Whole electrons as constraints: HSiO as the Si–O bond stretches, (7e, 6o)

The model geometry is Cs, with these bond lengths in Å: Si–O 1.54; Si–H 1.54. Angle: H–Si–O 119°. From there Si–O is set to r = 1.54, 3.1, 3.9 and 4.9 Å, the pieces moving rigidly. At each point H is the Coulomb Hamiltonian of 7 electrons in the 6 active orbitals of a ²A′ CASSCF/cc-pVDZ solution, with 8 inner orbitals (7 a′, 1 a″) kept full. This finite model is defined by its integrals in double precision, and its lower bounds say nothing about the continuum.

The active orbitals are rotated to diagonalize their Löwdin population on one side of the bond, A (O), assigned to A if that exceeds ½, and made natural within each side. At 4.9 Å, A has orbitals 1, 2 and 3 of these (Cs labels):
1 (a″): O 2pπ
2 (a′): O 2p
3 (a′): O 2p
4 (a′): on Si; Si 3s 74%, Si 3p 24%
5 (a′): Si 3p
6 (a″): Si 3pπ

E(r) is H's lowest doublet eigenvalue, in millihartree (mEh) from −364.388 hartree, and the stretching energy is E(4.9 Å) − E(1.54 Å). Do the density-matrix lower bounds share out fractions of an electron, and what does it buy to forbid that?

Energy bounds are rounded outwards (lower ones down, upper ones up). The gaps and percentages that follow come from the printed numbers, and are rounded up where marked ≤.

⟨H⟩ is linear in the one- and two-electron density matrices (the moments), so its minimum under conditions that every state obeys is a lower bound, here certified in interval arithmetic. The minimizing moments are called the optimum. With annihilators a, occupations n = a†a and their total N, ⟨B†B⟩ ≥ 0 for any linear combination B of monomials aa (D), a†a† (Q) or a†a (G). For aaa (T1) or a†aa (T2), the three-electron terms cancel in ⟨B†B + BB†⟩ ≥ 0. With S_z = S = 1/2, the sum rules are ⟨X(N↑ − 4)⟩ = ⟨X(N↓ − 3)⟩ = ⟨XS₊⟩ = 0 for X = 1 or a†a.

A count K, meaning a sum of occupations with integer coefficients, has integer eigenvalues, so ⟨(K − j)(K − j − 1)⟩ ≥ 0 for every whole j. This cut is linear in the moments. It says that if ⟨K⟩ has the fractional part f, then K's variance is at least f(1 − f), where G only asks for 0.

Full CI gives a numerically exact trial state Ψ, and a stretching energy of 157.962 mEh. Each lower bound below is followed by its gap to the trial energy, as a share of that. N_A counts the active electrons on A, and is listed by its mean and variance (rounded and uncertified). A ! marks a variance that no state could have.
r | E ≤ | N_A in Ψ | E ≥ by DQG | its N_A | E ≥ by DQG+T1+T2 | its N_A
1.54 Å | −0.165 | 4.431, 0.613 | −3.47 (2.1%) | 4.423, 0.597 | −0.467 (0.19%) | 4.430, 0.610
3.1 Å | 152.974 | 4.043, 0.057 | 148.00 (3.1%) | 4.068, 0.060 ! | 152.927 (0.030%) | 4.043, 0.057
3.9 Å | 157.055 | 4.004, 0.006 | 154.06 (1.9%) | 4.013, 0.006 ! | 157.052 (0.0019%) | 4.004, 0.006
4.9 Å | 157.797 | 4.000, 0.000 | 154.94 (1.8%) | 4.008, 0.001 ! | 157.796 (≤ 0.00064%) | 4.000, 0.000
So at 4.9 Å, DQG shares the charge between the sides as no state or mixture of states could.

At 4.9 Å, Ψ has the leading weights |211210⟩ 0.9677, |211012⟩ 0.0320, |221200⟩ 0.0002 (digits are occupations), and the mean occupations 2.00, 1.00, 1.00, 1.94, 1.00, 0.06. The DQG optimum has 2.00, 1.01, 1.00, 1.91, 0.99, 0.09. A search over coefficients 0 and ±1 now adds, at first one at a time, cuts that are violated by over 0.001 (n with no arrow counts both spins). Each line describes the optimum under the cuts above it, only the first few are shown, and a sum marked ≈ was taken before rounding. From DQG, each line's cut is the best of up to six tried, except an opening one for N_A.

From DQG, where E ≥ 154.94:
K = N_A = n₁ + n₂ + n₃ has the mean 4.0082 and the variance 0.0006, below 0.0082×0.9918 = 0.0081 (in Ψ, 4.0002 and 0.0003). Imposing ⟨(K − 4)(K − 5)⟩ ≥ 0 gives E ≥ 155.09, with 5.3% of the gap closed.
K = n₂ + n₄↑ + n₅ − n₃ has the mean 1.9579 and the variance 0.0320, below 0.9579×0.0421 = 0.0403 (in Ψ, 1.9680 and 0.0310). Imposing ⟨(K − 1)(K − 2)⟩ ≥ 0 gains next to nothing.

At 3.1 Å, the orbitals are 1 [O 2pπ, a″], 2 [O 2p, a′], 3 [O 2p, a′], 4 [on Si, a′], 5 [Si 3p, a′] and 6 [Si 3pπ, a″], with the first 3 on A. Ψ has the leading weights |211210⟩ 0.906, |221200⟩ 0.046, |211012⟩ 0.031, |201220⟩ 0.0060, and the mean occupations 1.99, 1.05, 1.00, 1.93, 0.95, 0.07. The DQG optimum has 1.95, 1.09, 1.03, 1.90, 0.93, 0.11.

From DQG, where E ≥ 148.00:
K = N_A = n₁ + n₂ + n₃ has the mean 4.0680 and the variance 0.0604, below 0.0680×0.9320 = 0.0634 (in Ψ, 4.0431 and 0.0569). Imposing ⟨(K − 4)(K − 5)⟩ ≥ 0 gives E ≥ 148.01, with 0.2% of the gap closed.
K = n₄ + n₅↑ + n₆ has the mean 2.352 and the variance 0.215, below 0.352×0.648 = 0.228 (in Ψ, 2.328 and 0.226). Imposing ⟨(K − 2)(K − 3)⟩ ≥ 0 gives E ≥ 148.16, with 3.2% of the gap closed so far.

The lower bounds after up to 27 such cuts each (at most 12 a round), with the share of each gap that the cut for N_A alone closes, and that all of them close (– if the search found none violated by over 0.001, or there was no gap):
r | DQG and cuts | N_A alone | all cuts | DQG+T1+T2 and cuts | N_A alone | all cuts
1.54 Å | −3.47 (2.1%) | – | – | −0.467 (0.19%) | – | –
3.1 Å | 148.19 (3.0%) | 0.2% (E ≥ 148.01) | 3.8% | 152.927 (0.030%) | – | –
3.9 Å | 154.19 (1.8%) | 3.0% (E ≥ 154.15) | 4.3% | 157.052 (0.0019%) | – | –
4.9 Å | 155.10 (1.7%) | 5.3% (E ≥ 155.09) | 5.6% | 157.796 (≤ 0.00064%) | – | –

At 4.9 Å, DQG with cuts (14 s, the whole search included) is still looser than DQG+T1+T2 without (4.2 s). In this orbital space the stretching energy is at least 154.94 − (−0.165) = 155.105 mEh by DQG, and at least 157.796 − (−0.165) = 157.961 by DQG+T1+T2.